The hyperfine ground state of a quantum dot with 173 nuclei

A spin 1/2, S₁, has H = Σ A S₁·I (model values, MHz) with 1 × ⁷⁵As (I = 3/2, A = 24), 4 × ⁷¹Ga (I = 3/2, A = 20), 6 × ⁷⁵As (I = 3/2, A = 12), 12 × ¹¹⁵In (I = 9/2, A = 6), 50 × ⁷¹Ga (I = 3/2, A = 2) and 100 × ⁷⁵As (I = 3/2, A = 1). Bound the lowest energy E₀.

Bounds are rounded outwards (lower ones down, upper ones up), term by term in the sums for δ. Errors come from the printed bounds.

E₀ is at least the sum of the minima of H's parts, and for spins a ≤ b a dot product lies between −a(b+1) and ab. Nucleus by nucleus, E₀ ≥ −24×(1/2)×(3/2 + 1) − 4×20×(1/2)×(3/2 + 1) − 6×12×(1/2)×(3/2 + 1) − 12×6×(1/2)×(9/2 + 1) − 50×2×(1/2)×(3/2 + 1) − 100×1×(1/2)×(3/2 + 1) = −668.

Call the groups' total spins S₂ to S₇. A star of bonds has no sign problem, so by Perron–Frobenius the ground state has each at its largest size, K = 3/2 for S₂, 4×3/2 = 6 for S₃, 6×3/2 = 9 for S₄, 12×9/2 = 54 for S₅, 50×3/2 = 75 for S₆ and 100×3/2 = 150 for S₇. Lieb–Mattis gives its total spin, S = |3/2 + 6 + 9 + 54 + 75 + 150 − 1/2| = 295. The collinear state gives E₀ ≤ −(1/2)×(24×3/2 + 20×6 + 12×9 + 6×54 + 2×75 + 1×150) = −444, and group by group E₀ ≥ −24×(1/2)×(3/2 + 1) − 20×(1/2)×(6 + 1) − 12×(1/2)×(9 + 1) − 6×(1/2)×(54 + 1) − 2×(1/2)×(75 + 1) − 1×(1/2)×(150 + 1) = −476.5.

Slice the couplings into nested layers, each with one coupling to a sum of spins S(…):
  4 S₁·S₂ ≥ −4×(1/2)×(3/2 + 1) = −5
  8 S₁·S(2,3) ≥ −8×(1/2)×(15/2 + 1) = −34
  6 S₁·S(2,3,4) ≥ −6×(1/2)×(33/2 + 1) = −52.5
  4 S₁·S(2,3,4,5) ≥ −4×(1/2)×(141/2 + 1) = −143
  S₁·S(2…6) ≥ −1×(1/2)×(291/2 + 1) = −73.25
  S₁·S(2…7) ≥ −1×(1/2)×(591/2 + 1) = −148.25
So E₀ ≥ −456.

For spin 1/2 and A > 0 the ground state has every group up and the central spin down, mixed with single flip-flops. Its energy is −ΣAK/2 − δ, where the secular equation reads δ = Σ A²K/(2ΣAK + 2δ − A). Here 2ΣAK = 1776 and A²K = 24²×3/2 = 864, 20²×6 = 2400, 12²×9 = 1296, 6²×54 = 1944, 2²×75 = 300, 1²×150 = 150. The right side falls with δ, so upper and lower bounds alternate, starting from half the largest A:
  δ ≤ 12 gives δ ≥ 864/1776 + 2400/1780 + 1296/1788 + 1944/1794 + 300/1798 + 150/1799 ≥ 0.486 + 1.348 + 0.724 + 1.083 + 0.166 + 0.083 = 3.89
  δ ≥ 3.89 gives δ ≤ 864/1759.78 + 2400/1763.78 + 1296/1771.78 + 1944/1777.78 + 300/1781.78 + 150/1782.78 ≤ 0.491 + 1.361 + 0.732 + 1.094 + 0.169 + 0.085 = 3.932
  δ ≤ 3.932 gives δ ≥ 864/1759.864 + 2400/1763.864 + 1296/1771.864 + 1944/1777.864 + 300/1781.864 + 150/1782.864 ≥ 0.4909 + 1.3606 + 0.7314 + 1.0934 + 0.1683 + 0.0841 = 3.9287
  δ ≥ 3.9287 gives δ ≤ 864/1759.8574 + 2400/1763.8574 + 1296/1771.8574 + 1944/1777.8574 + 300/1781.8574 + 150/1782.8574 ≤ 0.491 + 1.3607 + 0.7315 + 1.0935 + 0.1684 + 0.0842 = 3.9293
So E₀ ≥ −(1776/4 + 3.9293) = −447.9293, and E₀ ≤ −447.9287.

From above, couple spins of sizes a and b to c (a ⊗ b → c), step by step. In a coupled state Sᵢ acts as gᵢS(X) (projection theorem), with g = 1 at first. Joining X to Y adds the energy G times the product S(X)·S(Y), where G = Σ A gᵢgⱼ over the bonds between them:
  Align S(2,3,4,5) to 141/2: g = 1/47 for spin 3/2, 4/47 for spin 6, 6/47 for spin 9 and 36/47 for spin 54.
  Align S(6,7) to 225: g = 1/3 for spin 75 and 2/3 for spin 150.
  S₁ with S(2,3,4,5), 1/2 ⊗ 141/2 → 70: product (4970 − 0.75 − 5040.75)/2 = −35.75, G = 24×(1/47) + 20×(4/47) + 12×(6/47) + 6×(36/47) = 392/47, energy −14014/47; g scales by (0.75 − 35.75)/4970 = −1/142 and 143/142.
  S(1…5) with S(6,7), 70 ⊗ 225 → 295: product (87320 − 4970 − 50850)/2 = 15750, G = 2×(−1/142)×(1/3) + 1×(−1/142)×(2/3) = −2/213, energy −10500/71.
So E₀ ≤ −14014/47 − 10500/71 < −446.05, with S = 295.

Diagonalizing 7 states certifies −447.9290 ≤ E₀ ≤ −447.9289 MHz. Measured from the upper end, and relative to the 3.9289 that it gains below the collinear state, the errors are 5601% for nuclei, 727% for groups, 205% for layers, 0.010% for δ's lower bound on E₀ and 48% for the coupled state. At total Sᶻ = 295, ⟨Sᶻ⟩ ≈ −0.496 for S₁, 1.499 for S₂, 5.998 for S₃, 8.999 for S₄, 53.999 for S₅, 75.000 for S₆ and 150.000 for S₇, which add up to it apart from rounding.